A moment hierarchy for spins 1 on a 15-site fragment of the triangular lattice

All 15 sites have spin s = 1. H = Σ J Sᵢ·Sⱼ over 27 bonds:
J = 1 on 1–2, 1–4, 1–5, 2–5, 2–6, 3–4, 3–7, 3–8, 4–5, 4–8, 5–6, 5–9, 6–9, 7–8, 7–10, 8–10, 8–11, 9–12, 9–13, 10–11, 11–12, 11–14, 12–13, 12–14, 12–15, 13–15, 14–15
It has 1.4×10⁷ states and 6 site symmetries. Enclose its ground-state energy E₀.

Bounds are rounded outwards (lower ones down, upper ones up). Gaps and percentages come from the printed bounds.

Luttinger–Tisza. As a matrix, J + diag(μ) ⪰ 0 for μ = 1.4 on {1,3,6,10,13,14}, 2.54 on {2,7,15}, 3.3 on {4,9,11} and 1.61 on {5,8,12}. Then H + ½Σ μSᵢ² is a sum of squares, and E₀ ≥ −½Σ μ s(s+1) = −½(6×1.4×2 + 3×2.54×2 + 3×3.3×2 + 3×1.61×2) ≥ −30.750. With s² instead, unentangled states have ⟨H⟩ ≥ −15.375.

Or split H into solvable pieces and their symmetry images, and add up the minima. S(A) sums the spins on the sites A:
  S₂·S(1,5,6) ≥ −1×(3 + 1) = −4; likewise S₇·S(3,8,10) and S₁₅·S(12,13,14)
  0.5 S(1,4,5)² ≥ 0; likewise S(3,4,8)², S(5,6,9)², S(8,10,11)², S(9,12,13)² and S(11,12,14)²
Subtract the squares' s(s+1) terms, 9×2 = 18. So E₀ ≥ −3×4 − 18 = −30. Luttinger–Tisza's optimum would make S₂·S(1,5,6) ≈ −5.1, below its minimum.

Singlets on 1–5, 2–6, 3–8, 7–10, 9–13, 11–14, 12–15 give E₀ ≤ −7×2 = −14.

Matrix-product states of spin 0 keeping 10, 30, 100 and 300 multiplets (2 s) certify E₀ ≤ −21.097, −21.172, −21.176 and −21.176. From below, minimize ⟨H⟩ over moments that obey ⟨O†O⟩ ≥ 0 for O in a growing span of operators, and two commutator conditions that any ground state meets. Quadratics are Sᵢ·Sⱼ, Sᵢ×Sⱼ and the symmetric traceless tensors SᵢᵃSⱼᵇ (also with i = j). Gaps are relative to the best trial energy, −21.176:
  the identity and the 15 spins, which is Luttinger–Tisza with the best μ (22 moments, <0.1 s): E₀ ≥ −30.698, gap 45%
  + quadratics on the 27 bonds (258 moments, 0.1 s): E₀ ≥ −22.511, gap 6.3%
  + quadratics on 57 pairs within distance 2 (686 moments, 0.8 s): E₀ ≥ −22.072, gap 4.2%
  + quadratics on all 105 pairs (996 moments, 2 s): E₀ ≥ −21.941, gap 3.6%
  + ⟨[H, Sᵢ·Sⱼ×Sₖ]⟩ = 0 (996 moments, 2 s): E₀ ≥ −21.905, gap 3.4%
  + ⟨[O†, [H, O]]⟩ ≥ 0 (996 moments, 5 s): E₀ ≥ −21.807, gap 3.0%
  + Sᵢ(Sⱼ·Sₖ) and Sᵢ·Sⱼ×Sₖ on connected sites (4232 moments, 25 s): E₀ ≥ −21.357, gap 0.85%
So −1.4238 ≤ E₀/15 ≤ −1.4117. Entanglement gains at least −15.375 + 21.176 = 5.801, and the enclosure's width, 0.181, is 3.1% of that.

The quadratics gain 8.757 in reaching −21.941. That bound falls to −22.616 (8% of the gain lost) without Sᵢ·Sⱼ, falls to −26.079 (47% of the gain lost) without Sᵢ×Sⱼ and falls to −21.974 (under 1% of the gain lost) without the tensors.

Uncertified mean ⟨Sᵢ·Sⱼ⟩ in the last relaxation (trial state in brackets), for 42 of the 105 pairs:
  distance 1: −1.288 (−1.281) on 6 pairs like 1–2, −0.916 (−0.905) on 6 pairs like 1–4, −0.375 (−0.458) on 6 pairs like 1–5, −0.370 (−0.309) on 3 pairs like 2–5, −0.795 (−0.731) on 6 pairs like 4–5
  distance 2: 0.259 (0.225) on 3 pairs like 1–3, 0.884 (0.896) on 3 pairs like 1–6
  distance 3: −0.374 (−0.379) on 6 pairs like 1–7
  distance 4: 0.088 (0.128) on 3 pairs like 1–14
The pieces' gap of 42% arises as the trial state's unrounded correlations give S₂·S(1,5,6) ≈ −2.9 against −4 and 0.5 S(1,4,5)² ≈ 0.91 against 0.

With ⟨H⟩ at most the trial energy, quadratics and commutators certify that in any ground state ⟨Sᵢ·Sⱼ⟩, averaged over the 3 pairs like 2–5, is in [−1.222, 0.255], which leaves its sign open. Likewise S(S+1) ≤ 8.5, so the total spin is at most 2.